Casimir bounds for a Heisenberg magnet on an infinite decorated chain of three sites per cell

Site i has spin sᵢ and spin vector Sᵢ (ħ = 1). H is the sum of h over all shifts of the site numbers by multiples of 3. Enclose the ground-state energy per cell, e₀, for
  (a) h = 3S₁·S₂ + S₁·S₄ + 4S₂·S₃ + 3S₂·S₄ + 4S₂·S₆ + S₃·S₅, with spin 1 on sites 1 and 3; 3/2 on site 2
  (b) h = S₁·S₂ + 4S₁·S₄ + S₂·S₃ + 2S₂·S₄ + S₂·S₆ + S₃·S₅, with spin 5/2 on site 1; 1/2 on sites 2 and 3
  (c) h = S₁·S₂ + S₁·S₄ + 2S₂·S₃ + 2S₂·S₄ + 2S₂·S₆ + 2S₃·S₅, with spin 1/2 on sites 1 and 2; 3/2 on site 3

Bounds are rounded outwards (lower ones down, upper ones up). Percentages come from the rounded numbers as printed.

(a) Giving each term its own lowest eigenvalue, e₀ ≥ −79/2. Larger blocks can do better, and the addition of angular momenta solves some of them. Translates of a term count as the same term.

If the spins of two groups of sites add up to p ≥ q, the scalar product of their spin vectors is at least −q(p + 1). Allowing stars (a site with some of its neighbours), write h as the sum of the left sides in
  (1/2)S₄·(S₁ + S₂ + S₅ + S₇) ≥ −(1/2)·1·6 = −3
  (3/2)S₂·(S₁ + S₃ + S₄ + S₆) ≥ −(3/2)·(3/2)·5 = −45/4
  S₅·(S₃ + S₄ + S₆ + S₇ + S₉) ≥ −(3/2)·6 = −9
  (3/2)S₆·(S₂ + S₅) ≥ −(3/2)·1·4 = −6
The shared terms add up: (1/2)·2 = 1 for S₁·S₄; 1/2 + 3/2 + 1 = 3 for S₂·S₄, S₁·S₂; 3/2 + 1 + 3/2 = 4 for S₂·S₃, S₂·S₆. So e₀ ≥ −117/4 = −29.25.

Over all pairs of a group with total spin S, Σ Sᵢ·Sⱼ = [S(S+1) − Σ sᵢ(sᵢ+1)]/2. Allowing fully connected groups, write h as the sum of the left sides in
  S₂·(S₁ + S₃ + S₄ + S₆) ≥ −(3/2)·5 = −15/2
  S₅·(S₃ + S₄ + S₆ + S₇ + S₉) ≥ −9
  2S₆·(S₂ + S₅) ≥ −2·1·4 = −8
  S₁·S₂ + S₁·S₄ + S₂·S₄ ≥ (3/4 − 2·2 − 15/4)/2 = −7/2
Here 1 + 1 + 1 = 3 for S₁·S₂, S₂·S₄; 1 + 1 + 2 = 4 for S₂·S₃, S₂·S₆. So e₀ ≥ −28. Allowing bipartite blocks (two groups with every bond between them) gains nothing.

For an upper bound, take the state, repeated every six sites, with
  S₂ and S₁ + S₃ + S₄ + S₆ (spin 4) coupled to spin 5/2 up, with scalar product −15/2 and ⟨S₁ᶻ⟩ = ⟨S₃ᶻ⟩ = ⟨S₄ᶻ⟩ = ⟨S₆ᶻ⟩ = 25/28, ⟨S₂ᶻ⟩ = −15/14
  S₅ᶻ = −3/2
In a group of sites at its largest spin p, Sᵢ acts as sᵢ/p times the group's spin, and an inner bond gives sᵢsⱼ. The moments follow from a rule: if spins p and q are coupled to total spin S with Sᶻ = S, the first has the mean z component [S(S+1) + p(p+1) − q(q+1)]/(2S + 2). A bond between separate factors of the state gives ⟨Sᵢᶻ⟩⟨Sⱼᶻ⟩. Two cells give e₀ ≤ [3·(−15/8) + 1 + 4·(−15/8) + 3·(−15/8) + 4·(−15/8) + (25/28)·(−3/2) + 3·(25/28)·(−3/2) + (25/28)·(25/28) + 4·(−3/2)·(25/28) + 3·(−3/2)·(25/28) + 4·(−3/2)·(25/28) + (25/28)·(−15/14)]/2 ≤ −22.7493.

Hence −28 ≤ e₀ ≤ −22.7493, a gap of 23% of the trial energy's depth below the spectrum's mean (at 0).

(b) Term by term, e₀ ≥ −85/2.

Allowing stars, write h as the sum of the left sides in
  S₄·(S₁ + S₇) ≥ −(5/2)·6 = −15
  S₄·(S₁ + S₂ + S₇) ≥ −(5/2)·(13/2) = −65/4
  S₅·(S₃ + S₄ + S₆ + S₇ + S₉) ≥ −(1/2)·(15/2) = −15/4
Here 1·2 + 1·2 = 4 for S₁·S₄; 1 + 1 = 2 for S₂·S₄. So e₀ ≥ −35.

Allowing fully connected groups, write h as the sum of the left sides in
  (3/2)S₄·(S₁ + S₇) ≥ −(3/2)·(5/2)·6 = −45/2
  S₅·(S₃ + S₆ + S₇ + S₉) ≥ −(1/2)·5 = −5/2
  S₁·S₂ + S₁·S₄ + S₂·S₄ ≥ (3/4 − 2·(35/4) − 3/4)/2 = −35/4
Here (3/2)·2 + 1 = 4 for S₁·S₄; 1 + 1 = 2 for S₂·S₄. So e₀ ≥ −135/4 = −33.75. Allowing bipartite blocks gains nothing.

For an upper bound, take the state, repeated every six sites, with
  S₁ᶻ = 5/2, S₂ᶻ = S₃ᶻ = 1/2, S₄ᶻ = −5/2, S₅ᶻ = S₆ᶻ = −1/2
Two cells give e₀ ≤ [(5/2)·(1/2) + 4·(5/2)·(−5/2) + (1/2)·(1/2) + 2·(1/2)·(−5/2) + (1/2)·(−1/2) + (1/2)·(−1/2) + (−5/2)·(−1/2) + 4·(−5/2)·(5/2) + (−1/2)·(−1/2) + 2·(−1/2)·(5/2) + (−1/2)·(1/2) + (−1/2)·(1/2)]/2 = −53/2 = −26.5.

Hence −33.75 ≤ e₀ ≤ −26.5, a gap of 27% of the trial energy's depth below the spectrum's mean (at 0). A ring of 9 sites, which the trial state does not fit, gives −19.708 (uncertified).

(c) Term by term, e₀ ≥ −21/2.

Allowing stars, write h as the sum of the left sides in
  (1/2)S₄·(S₁ + S₇) ≥ −(1/2)·(1/2)·2 = −1/2
  S₅·(S₃ + S₆ + S₇ + S₉) ≥ −(1/2)·6 = −3
  S₅·(S₃ + S₄ + S₆ + S₇ + S₉) ≥ −(1/2)·(13/2) = −13/4
Here (1/2)·2 = 1 for S₁·S₄; 1 + 1 = 2 for S₃·S₅, S₂·S₃, S₂·S₄, S₂·S₆. So e₀ ≥ −27/4 = −6.75.

Allowing fully connected groups, write h as the sum of the left sides in
  S₅·(S₃ + S₆ + S₉) ≥ −(1/2)·(11/2) = −11/4
  S₅·(S₃ + S₆ + S₇ + S₉) ≥ −3
  S₁·S₂ + S₁·S₄ + S₂·S₄ ≥ (3/4 − 3·(3/4))/2 = −3/4
Here 1 + 1 = 2 for S₃·S₅, S₂·S₃, S₂·S₆, S₂·S₄. So e₀ ≥ −13/2 = −6.5. Allowing bipartite blocks gains nothing.

For an upper bound, take the state, repeated every six sites, with
  S₆ + S₇ + S₉ + S₁₀ (spin 4) and S₅ + S₈ (spin 1) coupled to spin 3 up, with scalar product −5 and ⟨S₅ᶻ⟩ = ⟨S₈ᶻ⟩ = −3/8, ⟨S₆ᶻ⟩ = ⟨S₉ᶻ⟩ = 45/32, ⟨S₇ᶻ⟩ = ⟨S₁₀ᶻ⟩ = 15/32
Two cells give e₀ ≤ [−5/16 + 1/4 + 2·(−15/16) + 2·(−5/16) + 2·(−3/8)·(45/32) + 2·(45/32)·(−3/8) + (15/32)·(−3/8) + (15/32)·(15/32) + 2·(−15/16) + 2·(−5/16) + 2·(−15/16) + 2·(−15/16)]/2 ≤ −5.4389.

Hence −6.5 ≤ e₀ ≤ −5.4389, a gap of 20% of the trial energy's depth below the spectrum's mean (at 0). A ring of 9 sites gives −6.006 (uncertified).